Classical Heisenberg spins on the stretched triangular lattice, with J₁, J₂, J₄ and J₅

The infinite stretched triangular lattice consists of the integer points (x, y) with x + y even, with metric R² = x² + 5y². Each site has a classical unit vector S in three dimensions, and H = Σ J Sᵢ·Sⱼ, counting each pair once, with couplings labelled by symmetry class.

class | R² | example | pairs per site
1 | 4 | (0,0) to (2,0) | 1
2 | 6 | (0,0) to (1,1) | 2
4 | 16 | (0,0) to (4,0) | 1
5 | 20 | (0,0) to (0,2) | 1

Bound the ground-state energy per site, E₀, for (J₁, J₂, J₄, J₅) = (−8, 5, 1, −1), (10, 4, 2, 1), (4, −2, 1, −1) and (−4, −1, 1, 1).

Upper bounds given as decimals are rounded up. Gaps come from the printed bounds.

The Luttinger–Tisza method relaxes |S| = 1 on every site to ⟨|S|²⟩ = 1 on average. The energy is then a quadratic form in Fourier modes, so E₀ ≥ min λ(k), where λ is Λ = ½ Σ J e^(ik·r), summed over the separations r. Here k·r = ux + vy.
Λ = J₁ cos 2u + 2J₂ cos u cos v + J₄ cos 4u + J₅ cos 2v

Symmetric points of the zone give:
k₁ = (0°, 0°): J₁ + 2J₂ + J₄ + J₅
k₂ = (90°, 90°): J₄ − J₁ − J₅
k₃ = (0°, 180°): J₁ − 2J₂ + J₄ + J₅

For (−8, 5, 1, −1), in terms of each class's mean C = ⟨Sᵢ·Sⱼ⟩, the energy per site is E = −8C₁ + 10C₂ + C₄ − C₅ ≥ −20. A squared sum of the spins a, b, c, … of a cluster is never negative, and averaging it over the cluster's symmetry images constrains these means. Brackets give the classes of its pairs.
On the straight row a (−2,0), b (0,0), c (2,0) [ab, bc in class 1; ac in 4], ⟨|2b − a − c|²⟩ = 6 − 8C₁ + 2C₄, so L₁ = 3 − 4C₁ + C₄ ≥ 0. So E + 18 = L₁ + 4(1 − C₁) + 10(1 + C₂) + (1 − C₅) ≥ 0.
In floating point, λ = 2, 10, −18 at the symmetric points. The least found is −18, at k₃.
Collinear spins at azimuth k·r on the site at r, with k = (0°, 180°), all at polar angle 90° (as whenever none is given), have C = (1, −1, 1, 1) and E = −18. So E₀ = −18. Relative to the size of the upper bound, the gaps were 11% (bonds) and 0 (squares). The lower bound used only ⟨|S|²⟩ = 1, so it holds for every mode. The uniform mode has eigenvalue 2, so at magnetization M, E ≥ −18 + 20M², and a field h ≥ 40, which adds −hM, saturates the spins.

For (10, 4, 2, 1), E = 10C₁ + 8C₂ + 2C₄ + C₅ ≥ −21.
On the sites of L₁, L₂ = ⟨|2a + 3b + 2c|²⟩ = 17 + 24C₁ + 8C₄ ≥ 0.
On the rhombus a (1,−1), b (0,0), c (2,0), d (1,1) [bc in 1; ab, ac, bd, cd in 2; ad in 5], ⟨|a + 2b + 2c + d|²⟩ = 10 + 8C₁ + 16C₂ + 2C₅, so L₃ = 5 + 4C₁ + 8C₂ + C₅ ≥ 0. So E + 37/4 = (1/4)L₂ + L₃ ≥ 0.
Here λ = 21, −9, 5 at the symmetric points. The least found is −37/4, at k = (69.3°, 135°).
Coplanar spins with k = (69.3°, 135°) have C = (−0.75011, −0.24994, 0.12533, 0) and E ≤ −9.2499. So −37/4 ≤ E₀ ≤ −9.2499. The gaps were 127% (bonds) and 0.0011% (squares, at the level of rounding).

For (4, −2, 1, −1), E = 4C₁ − 4C₂ + C₄ − C₅ ≥ −10.
On the sites of L₁, L₄ = ⟨|a + b + c|²⟩ = 3 + 4C₁ + 2C₄ ≥ 0.
On (0,0), (2,0), (1,1) [ab in 1; ac, bc in 2], L₅ = ⟨|a + b − c|²⟩ = 3 + 2C₁ − 4C₂ ≥ 0. So E + 11/2 = (1/2)L₄ + L₅ + (1 − C₅) ≥ 0.
Here λ = 0, −2, 8 at the symmetric points. A numerical search suggests the line k = (q, 0). Along it, with t = cos q, λ = 8t⁴ − 4t − 4, which is least at t = 1/2. The least found is −11/2, at k = (60°, 0°).
Coplanar spins with k = (60°, 0°) have C = (−1/2, 1/2, −1/2, 1) and E = −11/2. So E₀ = −11/2. The gaps were 82% (bonds) and 0 (squares).

For (−4, −1, 1, 1), E = −4C₁ − 2C₂ + C₄ + C₅ ≥ −8.
On (0,0), (1,1), (0,2) [ab, bc in 2; ac in 5], L₆ = ⟨|a − b + c|²⟩ = 3 − 4C₂ + 2C₅ ≥ 0. So E + 9/2 = L₁ + (1/2)L₆ ≥ 0.
Here λ = −4, 4, 0 at the symmetric points. A numerical search suggests the line k = (0, q). Along it, with t = cos q, λ = 2t² − 2t − 4, which is least at t = 1/2, where it is −9/2. The least found is −9/2, at k = (0°, 60°).
Coplanar spins with k = (0°, 60°) have C = (1, 1/2, 1, −1/2) and E = −9/2. So E₀ = −9/2. The gaps were 78% (bonds) and 0 (squares).